Particular solutions in a convex quadrilateral

The vertices are A(0, 0), B(5, 1), C(4, 2) and D(1, 3), anticlockwise. Enclose the lowest eigenvalues of the continuum −∇² with hard walls.

Bounds are rounded outwards (lower ones down, upper ones up), and the relative error ε is rounded up.

In polar coordinates about a corner, with θ = 0 on the next side and continuous across the polygon, write [ν] = J_ν(1.75r) sin νθ. If ν is a multiple of 180°/angle, this vanishes on both adjacent sides. The sum u of the terms below solves −∇²u = 1.75²u exactly, and is fitted to be small on the walls. Every fit starts from an accurate finite-element estimate of the level.

corner | angle | terms | r, θ at (1.8, 1.6) | value there
A | 60.26° | 1.72[2.987] + 1.03[5.975] | 2.408, 30.3° | 0.7465
B | 56.31° | 0.03[3.197] | 3.256, 34.4° | 0.0074
C | 153.43° | 0.25[1.173] − 0.24[2.346] − 0.28[3.519] + 0.11[4.693] + 0.27[5.866] | 2.236, 28.7° | −0.1704
D | 90° | 0.89[2] + 0.2[4] + 0.14[6] | 1.612, 48.2° | 0.4179

side | u at its midpoint, corner by corner | proved bound on its size along the side
AB | 0.0282 − 0.0317 = −0.0035 | 0.014
BC | 0.0399 − 0.0407 = −0.0008 | 0.018
CD | −0.0106 + 0.0080 = −0.0026 | 0.017
DA | −0.0068 + 0.0038 = −0.0030 | 0.0083

On the disc of radius 1.05 about (1.8, 1.6), the angular mean of u is 1.001 J₀(1.75r), whose square integrates to 1.001²π×1.05²(J₀² + J₁²), with J₀ = 0.318 and J₁ = 0.582 at the rim. So ‖u‖ ≥ 1.23. Then ε = (wall maximum)√area/‖u‖ ≤ 0.018√8/1.23 ≤ 0.042, and Moler–Payne puts a level between 1.75²/(1 ± ε), in [2.93, 3.20]. It is λ₁, since finite elements prove λ₂ ≥ 5.66. Longer sums, with the wavenumber refitted, give:

terms | relative error ε | lower | upper | time
16 | 0.0053 | 3.034 | 3.068 | 0.1 s
24 | 0.00016 | 3.05037 | 3.05136 | 0.2 s
32 | 6.0×10⁻⁶ | 3.050842 | 3.050880 | 0.2 s
40 | 3.3×10⁻⁶ | 3.050850 | 3.050871 | 0.3 s
48 | 8.1×10⁻⁷ | 3.0508584 | 3.0508634 | 0.4 s

With one corner left out and all 32 terms placed at the others, ε is 0.0081 without C (ν = 1.173), 4.4×10⁻⁵ without D (ν = 2), 4.6×10⁻⁶ without A (ν = 2.987) and 4.6×10⁻⁶ without B (ν = 3.197).

Higher levels are enclosed in the same way, and numbered by finite-element bounds on their neighbours.

level | the one before ≤ | the next ≥ | ε, 48 terms | enclosure
2 | 3.06 | 8.25 | 1.1×10⁻⁵ | 5.71185 to 5.71198
3 | 5.72 | 9.27 | 8.2×10⁻⁷ | 8.360686 to 8.360701
4 | 8.37 | 12.3 | 3.1×10⁻⁶ | 9.419485 to 9.419544